An electron in a layer with an electric field: hypervirial bounds

In effective atomic units, H = −½ d²/dz² + 0.02z acts in the 1D continuum region 0 < z < 6, with ψ = 0 on both walls. The electric force is 0.02, towards the left wall. Use moments of the density to locate E, the second level, and its force on the wall at z = R = 6, meaning −∂E/∂R at fixed potential.

Bounds, including intermediate ones, are rounded outwards (lower ones down, upper ones up). Gaps come from the printed numbers.

With z = 6x and e = 72E, u = ψ obeys −u″ + Qu = eu, where Q = (216/25)x. Let ∫u² dx = 1 and w = u′(1)². For g(0) = 0, the commutator with g∂ + ∂g gives ⟨Dg⟩ = g(1)w, where Dg = ½g‴ + 2(e − Q)g′ − Q′g. So
  g = x: w = 2e − (648/25)⟨x⟩
  g = x²: w = 4e⟨x⟩ − (216/5)⟨x²⟩
  g = x³: w = 6e⟨x²⟩ + 3 − (1512/25)⟨x³⟩
  g = x⁴: w = 8e⟨x³⟩ + 12⟨x⟩ − (1944/25)⟨x⁴⟩
  g = x⁵: w = 10e⟨x⁴⟩ + 30⟨x²⟩ − (2376/25)⟨x⁵⟩
  g = x⁶: w = 12e⟨x⁵⟩ + 60⟨x³⟩ − (2808/25)⟨x⁶⟩
  g = x⁷: w = 14e⟨x⁶⟩ + 105⟨x⁴⟩ − (648/5)⟨x⁷⟩
  g = x⁸: w = 16e⟨x⁷⟩ + 168⟨x⁵⟩ − (3672/25)⟨x⁸⟩
If Dg > 0 inside and g(1) ≤ 0, the two sides have opposite signs, so no level has that e. Dg is linear in e, so checking two energies excludes all between. The windows below are placed knowing the levels, from local-energy bounds.

g = x − 18x² + 48x³ + 9x⁴ − 144x⁵ + 152x⁶ − 48x⁷ has g(1) = 0 and
  Dg = e(2 − 72x + 288x² + 72x³ − 1440x⁴ + 1824x⁵ − 672x⁶) + 144 + (2052/25)x − (17712/5)x² + (155424/25)x³ − (143496/25)x⁴ + (342144/25)x⁵ − (426816/25)x⁶ + (31104/5)x⁷.
At e = 22 that is 188 − (37548/25)x + (13968/5)x² + (195024/25)x³ − (935496/25)x⁴ + (1345344/25)x⁵ − (796416/25)x⁶ + (31104/5)x⁷, which stays above 0.22 on 0 < x < 1, coming closest near x = 0.61.
At e = 27 that is 198 − (46548/25)x + (21168/5)x² + (204024/25)x³ − (1115496/25)x⁴ + (1573344/25)x⁵ − (880416/25)x⁶ + (31104/5)x⁷, which stays above 1.4 on 0 < x < 1, coming closest near x = 0.70.
This excludes 22 ≤ e ≤ 27.

g = x − 15x² − 18x³ + 387x⁴ − 1086x⁵ + 1314x⁶ − 747x⁷ + 164x⁸ has g(1) = 0 and
  Dg = e(2 − 60x − 108x² + 3096x³ − 10860x⁴ + 15768x⁵ − 10458x⁶ + 2624x⁷) − 54 + (115452/25)x − 31932x² + (1998216/25)x³ − (2713203/25)x⁴ + (3269136/25)x⁵ − (3689712/25)x⁶ + (484056/5)x⁷ − (602208/25)x⁸.
At e = 30 that is 6 + (70452/25)x − 35172x² + (4320216/25)x³ − (10858203/25)x⁴ + (15095136/25)x⁵ − (11533212/25)x⁶ + (877656/5)x⁷ − (602208/25)x⁸, which stays above 1 on 0 < x < 1, coming closest near x = 0.28.
At e = 33 that is 12 + (65952/25)x − 35496x² + (4552416/25)x³ − (11672703/25)x⁴ + (16277736/25)x⁵ − (12317562/25)x⁶ + (917016/5)x⁷ − (602208/25)x⁸, which stays above 0.77 on 0 < x < 1, coming closest near x = 0.25.
This excludes 30 ≤ e ≤ 33.

Local-energy bounds show that the second level is the only one between e = 33 and 68, with the next Δ ≈ 49.3 higher. For each degree of g, linear programs extend chains of excluded windows inwards from those two values until the steps become small, each aimed part of the way to the known level and checked exactly. On what is left, any g with g(1) = 1 puts w between the extremes of Dg.
degree | new windows | e ≥ | e ≤ | gap/Δ | w ≥ | w ≤ | seconds
4 | 0 | 33 | 68 | 0.71 | – | – | 0.04
6 | 0 | 33 | 68 | 0.71 | – | – | 0.06
8 | 2 | 34 | 68 | 0.69 | – | – | 0.09
10 | 3 | 42 | 68 | 0.53 | – | – | 0.2
12 | 16 | 43.55 | 44.11 | 0.011 | 74.0 | 75.1 | 0.5
14 | 14 | 43.809 | 43.843 | 6.9e-4 | 74.514 | 74.580 | 0.7
16 | 14 | 43.8219 | 43.8235 | 3.2e-5 | 74.5388 | 74.5418 | 0.9
The best of these give 0.608637 ≤ E ≤ 0.608660, and the force w/(2R³) = w/432 lies between 0.1725435 and 0.1725505.

The eigenfunction has e ≈ 43.82, ⟨x⟩ ≈ 0.5056 and ⟨x²⟩ ≈ 0.3261 (uncertified), so the first relation reads w ≈ 87.64 − 13.11 ≈ 74.5.